Dicke model of 50 + 2 qubits

Qubits with Pauli matrices X, Y, Z form groups of N = 50 and 2, and Σₛ sums over group s. They couple to an untruncated mode through q = a + a† and yₛ = ΣₛXᵢ/√Nₛ. In units of a's quantum,
H = a†a + 0.75Σ₁Zᵢ + Σ₂Zᵢ + 0.4qy₁ + 0.6qy₂.
Enclose the ground energy E over all spin sectors, and ⟨q²⟩.

Bounds are rounded outwards (lower ones down, upper ones up), and product states' energies are rounded up. Gaps come from the printed numbers.

With |A|² = A†A, a†a = |a − a†|²/4 + q²/4 − 1/2, so the commuting coordinates x = (q, y₁, y₂) have the potential xᵀKx/4, with K = [1, 0.8, 1.2; 0.8, 0, 0; 1.2, 0, 0]. The qubits' splittings are Δ = 1.5, 2. If each group were an oscillator (Holstein–Primakoff), the squared frequencies would be the eigenvalues of diag(1, 1.5, 2)(K + diag(0, 1.5, 2)), so z³ − 7.25z² + 11.41z + 1.32 = 0 and z ≈ −0.108, 2.53, 4.83. A negative root means that ⟨X⟩ = 0 is unstable at large N, so there is no estimate. A product state with ⟨X⟩ = 0.132, 0.598, and each mode in its best Gaussian state, gives E ≤ −39.550. Ritz's method on 1488 permutation-symmetric states about ⟨X⟩ = 0 gives E ≤ −39.815, a gain of C ≈ 0.265.

From below, subtract |A|²/4 for one operator A on each mode and each qubit, as if the ground state were a Gaussian in x.
For a: A = (a − a†) + 0.64q + 0.42y₁ + 0.57y₂. Its commutator leaves (0.64 − 1)/2 = −0.18.
For a qubit of group 1: A = −icY + 1.24(X − y₁/√50) + (0.5q + 1.16y₁ − 0.1y₂)/√50. Its own X has the weight 1.24 + (1.16 − 1.24)/50 = 1.2384, so c = 1.5/1.2384 ≈ 1.21124 makes the commutator supply 0.75Z. In the sum over the group, Σ(X − y/√N)² = N − y² and its cross terms cancel, so the group costs 50(c² + 1.24²)/4 ≤ 37.559.
For a qubit of group 2: A = −icY + 1.64(X − y₂/√2) + (0.58q − 0.08y₁ + 1.53y₂)/√2. Its own X has the weight 1.64 + (1.53 − 1.64)/2 = 1.585, so c = 2/1.585 ≈ 1.2618, and the cost is 2(c² + 1.64²)/4 ≤ 2.141.
Let W's rows be the linear forms in x that end each A. What is left of K is
K + diag(0, 1.24², 1.64²) − WᵀW = [0.004, −0.0024, −0.0022; −0.0024, 0.0092, −0.001; −0.0022, −0.001, 0.0138].
That is positive semidefinite, with the nonzero pivots 0.0040, 0.0078, 0.012, so E ≥ −0.18 − 37.559 − 2.141 = −39.88.

With more digits, and with parts of W left out:
restriction | lower bound | gap/C | time
no x in the mode's A (adiabatic) | −40.051 | 0.89 | 20 ms
W diagonal | −41.258 | 5.4 | 10 ms
no q in the qubits' A | −40.227 | 1.6 | 20 ms
no y in the mode's A | −39.988 | 0.65 | 20 ms
no restriction | −39.859 | 0.17 | 20 ms

Re-optimized squares give H + 0.05q² ≥ −39.706 and H − 0.05q² ≥ −40.266. Subtracting E ≤ −39.815 and dividing shows 2.18 ≤ ⟨q²⟩ ≤ 9.02 in the ground state, where a's vacuum has 1.

With one thing changed, and C taken afresh in each row:
change | product state's ⟨X⟩ | its energy | oscillator estimate | E | gap/C
mode–qubit couplings × 0.25 | 0, 0 | −39.500000 | −39.511763 | [−39.511741, −39.511726] | 0.0013
× 0.5 | 0, 0 | −39.50000 | −39.55079 | [−39.55032, −39.55001] | 0.0062
× 0.75 | 0, 0 | −39.5000 | −39.6363 | [−39.6317, −39.6287] | 0.023
× 1.5 | 0.685, 0.983 | −44.971 | unstable | [−45.228, −45.046] | 2.4
× 2 | 0.898, 0.996 | −62.513 | unstable | [−62.699, −62.543] | 5.2
each N × 4 | 0.132, 0.598 | −158.202 | unstable | [−158.543, −158.442] | 0.42
each N × 20 | 0.132, 0.598 | −791.012 | unstable | [−791.363, −791.203] | 0.84